Temple and Lehmann bounds for the smeared Cornell potential for bottomonium in the s wave

In the continuum in three dimensions, H = −0.2∇² + V(r), in GeV and GeV⁻¹, for two quarks of mass 5, with V(r) = −0.6 erf(0.5r)/r + 0.18r. Bound the lowest level E with ℓ = 0, using N-term polynomials in r times r e^(−r) or in r² times r e^(−0.3r²) as reduced radial functions. Errors are relative to the kinetic energy.

Bounds are rounded outwards (lower ones down, upper ones up), and Temple's parameter ρ is rounded down. Errors and the gap come from the printed numbers.

Temple's bound, E ≥ ⟨H⟩ − σ²/(ρ − ⟨H⟩) with σ² = ⟨H²⟩ − ⟨H⟩², follows from (H − E)(H − ρ) ≥ 0. It needs a ρ above ⟨H⟩ and no higher than the rest of this sector's spectrum. Interval arithmetic shows V ≥ 0.9412 − 0.00079895/sinh²(0.29r) − 1.171338072 sech²(0.29r). That Pöschl–Teller potential, a constant plus 0.2[α²s(s − 1)/sinh²(αr) − α²b(b + 1) sech²(αr)] with α = 0.29, s = 0.95 and b = 7.86, adds 0.2[−α²(b − s − 2n)²] to that constant for n nodes. It therefore has its second level at 0.9412 + 0.2[−(0.29·4.91)²] ≈ 0.5357, so take ρ = 0.53. For reference, node counting gives 0.15632817 < E < 0.15632818, with a kinetic energy near 0.175. The tables give the N-term Ritz upper bound, that state's variance and Temple bound, and Lehmann's lower bound. Brackets give errors from the middle of the node count's interval.

For u = r e^(−r), Hu/u = 0.4/r − 0.2 + 0.18r − 0.6 erf(0.5r)/r. ⟨1/r⟩ = 1, ⟨r⟩ = 3/2 = 1.5 and ⟨erf(0.5r)/r⟩ ≈ 0.468989, so ⟨H⟩ ≈ 0.188607. The square is 0.16/r² − 0.16/r + 0.184 − 0.072r + 0.0324r² − 0.48 erf(0.5r)/r² + 0.24 erf(0.5r)/r − 0.216 erf(0.5r) + 0.36 erf²(0.5r)/r², so ⟨H²⟩ ≈ 0.32000 − 0.16000 + 0.18400 − 0.10800 + 0.09720 − 0.24518 + 0.11256 − 0.13742 + 0.08138 ≈ 0.14454 and σ² ≈ 0.10897. Temple subtracts 0.10897/0.34139 ≈ 0.3192.
With u normalized and ru added, the matrices of 1, H and H² are S ≈ [[1, 1.5], [1.5, 3]], H ≈ [[0.188607, 0.25828], [0.25828, 0.866104]] and G ≈ [[0.144542, −0.0281572], [−0.0281572, 0.461491]]. From the unrounded entries, Ritz's equation is λ² − 0.876111λ + 0.128859 ≈ 0. Lehmann's bound, the best Temple bound in the span, is the root below ρ of det(G − ρH − λ(H − ρS)), here λ² − 5.13686λ + 0.662775 ≈ 0.
N | Ritz | its σ² | its Temple bound | Lehmann
1 | 0.189 (19%) | 0.109 | −0.131 (164%) | −0.131 (164%)
2 | 0.187 (18%) | 0.0808 | −0.049 (117%) | 0.132 (14%)
3 | 0.1624 (3.5%) | 0.00647 | 0.144 (7.0%) | 0.1529 (2.0%)
4 | 0.15716 (0.48%) | 0.00705 | 0.138 (10%) | 0.1531 (1.8%)
6 | 0.15668 (0.20%) | 0.00189 | 0.1516 (2.7%) | 0.15585 (0.27%)
8 | 0.156340 (0.0068%) | 0.000221 | 0.15574 (0.34%) | 0.15622 (0.062%)
At N = 8 (1.7 s), the Ritz state's innermost 1% of probability carries 87% of σ², and its outermost 1% carries 2%.

For u = r e^(−0.3r²), Hu/u = 0.36 + 0.18r − 0.072r² − 0.6 erf(0.5r)/r. ⟨r⟩ = 2√15/(3√π) ≈ 1.45673, ⟨r²⟩ = 5/2 = 2.5 and ⟨erf(0.5r)/r⟩ ≈ 0.474014, so ⟨H⟩ ≈ 0.157803. The square is 0.1296 + 0.1296r − 0.01944r² − 0.02592r³ + 0.005184r⁴ − 0.432 erf(0.5r)/r − 0.216 erf(0.5r) + 0.0864r erf(0.5r) + 0.36 erf²(0.5r)/r², so ⟨H²⟩ ≈ 0.1296000 + 0.1887924 − 0.0486000 − 0.1258616 + 0.0540000 − 0.2047741 − 0.1414768 + 0.0923491 + 0.0821022 ≈ 0.0261312 and σ² ≈ 0.0012294. Temple subtracts 0.0012294/0.37220 ≈ 0.003303.
Adding r²u gives S ≈ [[1, 2.5], [2.5, 10.4167]], H ≈ [[0.157803, 0.382726], [0.382726, 3.31225]] and G ≈ [[0.0261312, 0.0600233], [0.0600233, 1.53672]]. From the unrounded entries, Ritz's equation is λ² − 0.730177λ + 0.0902891 ≈ 0. Lehmann's is λ² − 0.922137λ + 0.118716 ≈ 0.
N | Ritz | its σ² | its Temple bound | Lehmann
1 | 0.1579 (0.90%) | 0.00123 | 0.1545 (1.0%) | 0.1545 (1.0%)
2 | 0.15773 (0.80%) | 0.00124 | 0.1543 (1.2%) | 0.1546 (0.99%)
3 | 0.1564081 (0.046%) | 0.000160 | 0.15597 (0.20%) | 0.15601 (0.18%)
4 | 0.156386 (0.033%) | 0.000120 | 0.15606 (0.15%) | 0.15607 (0.15%)
6 | 0.1563378 (0.0055%) | 0.0000336 | 0.156247 (0.046%) | 0.156250 (0.045%)
8 | 0.1563313 (0.0018%) | 0.0000149 | 0.156291 (0.021%) | 0.156292 (0.021%)
At N = 8 (1.7 s), the Ritz state's innermost 1% of probability carries 40% of σ², and its outermost 1% carries 8%. The node count's ρ = 0.547 would take Lehmann's bound to 0.156295 (0.019%).

With ρ = 0.53, the tables give at best 0.156292 ≤ E ≤ 0.1563313, a gap of 0.022%.